Sobolev-type inequalities for a quadratic-plus-quartic potential in two dimensions

(a) A particle in two dimensions has H = −∇² + V with V = r⁴/4 + 2r² (ħ²/2m = 1). E₀ is its lowest energy with angular momentum ℓ = 2. Bound E₀ from below by integrals over the classically allowed region.
(b) As in (a), with V = 2r⁴ + 2r².
(c) As in (a), with V = 4r⁴ + 2r².

Bounds are rounded outwards (lower ones down, upper ones up), and integrals are rounded up. Gaps and percentages come from the rounded numbers as printed.

(a) Writing ψ = r²e^(2iθ)f(r) makes f a radial function in 6 dimensions, with ∇²f = f″ + 5f′/r and weight r⁵.

On the line, a well −v binds with energy at most κ², where κ^(2p − 1) = Cₚ∫vᵖ, C₁ = 1/2, C₂ = 3/16 and C₃ = 5/36 (Keller's sharp form of Sobolev's inequality). In the variable ln r, H ≥ μ says that the well r²(μ − V) binds with κ ≤ 2. V increases, so for μ = V(R) it is enough that Cₚ∫r^(2p − 1)(μ − V)ᵖ dr over (0, R) is at most 2^(2p − 1).

With r = Rs, μ − V = a(1 − s⁴) + b(1 − s²), where a = R⁴/4 and b = 2R². Let Iₚ = ∫r^(2p − 1)(μ − V)ᵖ over (0, R).

I₁ = R²(a/3 + b/4) = R⁶/12 + R⁴/2. At R = 1.5, with each term rounded up, that is at most 0.95 + 2.532 = 3.482, within the allowed 4, so E₀ ≥ (1/4)·1.5⁴ + 2·1.5² = 369/64 > 5.765.

I₂ = R⁴(a²/12 + 7ab/60 + b²/24) = R¹²/192 + 7R¹⁰/120 + R⁸/6. At R = 1.78, with each term rounded up, that is at most 5.27 + 18.63 + 16.8 = 40.7, within the allowed 128/3, so E₀ ≥ (1/4)·1.78⁴ + 2·1.78² > 8.846.

I₃ = R⁶(8a³/315 + 29a²b/560 + ab²/28 + b³/120) = R¹⁸/2520 + 29R¹⁶/4480 + R¹⁴/28 + R¹²/15. At R = 1.76, with each term rounded up, that is at most 10.5 + 54.9 + 97.8 + 58.9 = 222.1, within the allowed 1152/5, so E₀ ≥ (1/4)·1.76⁴ + 2·1.76² > 8.593.

Upper bound. The mean energy of any trial state is at least E₀. The state f = e^(−ar²/2) has ⟨rⁿ⁺²⟩/⟨rⁿ⟩ = (n + 6)/(2a), and kinetic energy 3a. So ⟨H⟩ = 3a + 3/a² + 6/a, which has a minimum near a = 1.77, and a = 7/4 gives E₀ ≤ 21/4 + 48/49 + 24/7 = 1893/196 < 9.659.

So 8.846 ≤ E₀ ≤ 9.659, a gap of 8.4% of the height above the bottom of the well. Numerically (uncertified) E₀ ≈ 9.6479. On the same scale the lower bounds 5.765, 8.846 and 8.593 miss it by 40%, 8.3% and 11%, and the upper by 0.12%.

(b) With r = Rs, μ − V = a(1 − s⁴) + b(1 − s²), where a = 2R⁴ and b = 2R².

I₁ = R²(a/3 + b/4) = 2R⁶/3 + R⁴/2. At R = 1.25, with each term rounded up, that is at most 2.544 + 1.221 = 3.765, within the allowed 4, so E₀ ≥ 2·1.25⁴ + 2·1.25² = 1025/128 > 8.00.

I₂ = R⁴(a²/12 + 7ab/60 + b²/24) = R¹²/3 + 7R¹⁰/15 + R⁸/6. At R = 1.42, with each term rounded up, that is at most 22.41 + 15.56 + 2.76 = 40.73, within the allowed 128/3, so E₀ ≥ 2·1.42⁴ + 2·1.42² > 12.16.

I₃ = R⁶(8a³/315 + 29a²b/560 + ab²/28 + b³/120) = 64R¹⁸/315 + 29R¹⁶/70 + 2R¹⁴/7 + R¹²/15. At R = 1.4, with each term rounded up, that is at most 86.8 + 90.3 + 31.8 + 3.8 = 212.7, within the allowed 1152/5, so E₀ ≥ 2·1.4⁴ + 2·1.4² = 7252/625 > 11.60.

Upper bound. The state f = e^(−ar²/2) has ⟨rⁿ⁺²⟩/⟨rⁿ⟩ = (n + 6)/(2a), and kinetic energy 3a. So ⟨H⟩ = 3a + 24/a² + 6/a, which has a minimum near a = 2.78, and a = 8/3 gives E₀ ≤ 8 + 27/8 + 9/4 = 109/8 < 13.63.

A more flexible state does better. Take f = (1 + 5r²/4)φ with φ = e^(−15r²/8), so that f′/φ = −75r³/16 − 5r/4. Averaging over the normalized φ², ⟨rⁿ⁺²⟩/⟨rⁿ⟩ = 2(n + 6)/15, so ⟨r²⟩ = 4/5, ⟨r⁴⟩ = 64/75, ⟨r⁶⟩ = 256/225 and ⟨r⁸⟩ = 2048/1125. Then
  norm = ⟨25r⁴/16 + 5r²/2 + 1⟩ = 4/3 + 2 + 1 = 13/3
  kinetic = ⟨5625r⁶/256 + 375r⁴/32 + 25r²/16⟩ = 25 + 10 + 5/4 = 145/4
  potential = ⟨25r⁸/8 + 65r⁶/8 + 7r⁴ + 2r²⟩ = 256/45 + 416/45 + 448/75 + 8/5 = 1688/75
and E₀ ≤ (145/4 + 1688/75)/(13/3) = 17627/1300 < 13.56.

So 12.16 ≤ E₀ ≤ 13.56, a gap of 10% of the height above the bottom of the well. Numerically (uncertified) E₀ ≈ 13.546. On the same scale the lower bounds 8.00, 12.16 and 11.60 miss it by 41%, 10% and 14%, and the upper bounds 13.63 and 13.56 by 0.62% and 0.10%.

(c) With r = Rs, μ − V = a(1 − s⁴) + b(1 − s²), where a = 4R⁴ and b = 2R².

I₁ = R²(a/3 + b/4) = 4R⁶/3 + R⁴/2. At R = 1.15, with each term rounded up, that is at most 3.085 + 0.875 = 3.96, within the allowed 4, so E₀ ≥ 4·1.15⁴ + 2·1.15² > 9.641.

I₂ = R⁴(a²/12 + 7ab/60 + b²/24) = 4R¹²/3 + 14R¹⁰/15 + R⁸/6. At R = 1.29, with each term rounded up, that is at most 28.32 + 11.92 + 1.28 = 41.52, within the allowed 128/3, so E₀ ≥ 4·1.29⁴ + 2·1.29² > 14.405.

I₃ = R⁶(8a³/315 + 29a²b/560 + ab²/28 + b³/120) = 512R¹⁸/315 + 58R¹⁶/35 + 4R¹⁴/7 + R¹²/15. At R = 1.27, with each term rounded up, that is at most 120.1 + 75.9 + 16.3 + 1.2 = 213.5, within the allowed 1152/5, so E₀ ≥ 4·1.27⁴ + 2·1.27² > 13.631.

Upper bound. The state f = e^(−ar²/2) has ⟨rⁿ⁺²⟩/⟨rⁿ⟩ = (n + 6)/(2a), and kinetic energy 3a. So ⟨H⟩ = 3a + 48/a² + 6/a, which has a minimum near a = 3.38, and a = 7/2 gives E₀ ≤ 21/2 + 192/49 + 12/7 = 1581/98 < 16.133.

A more flexible state does better. Take f = (1 + 3r²/2)φ with φ = e^(−9r²/4), so that f′/φ = −27r³/4 − 3r/2. Averaging over the normalized φ², ⟨rⁿ⁺²⟩/⟨rⁿ⟩ = (n + 6)/9, so ⟨r²⟩ = 2/3, ⟨r⁴⟩ = 16/27, ⟨r⁶⟩ = 160/243 and ⟨r⁸⟩ = 640/729. Then
  norm = ⟨9r⁴/4 + 3r² + 1⟩ = 4/3 + 2 + 1 = 13/3
  kinetic = ⟨729r⁶/16 + 81r⁴/4 + 9r²/4⟩ = 30 + 12 + 3/2 = 87/2
  potential = ⟨9r⁸ + 33r⁶/2 + 10r⁴ + 2r²⟩ = 640/81 + 880/81 + 160/27 + 4/3 = 2108/81
and E₀ ≤ (87/2 + 2108/81)/(13/3) = 11263/702 < 16.045.

So 14.405 ≤ E₀ ≤ 16.045, a gap of 10% of the height above the bottom of the well. Numerically (uncertified) E₀ ≈ 16.0310. On the same scale the lower bounds 9.641, 14.405 and 13.631 miss it by 40%, 10% and 15%, and the upper bounds 16.133 and 16.045 by 0.64% and 0.087%.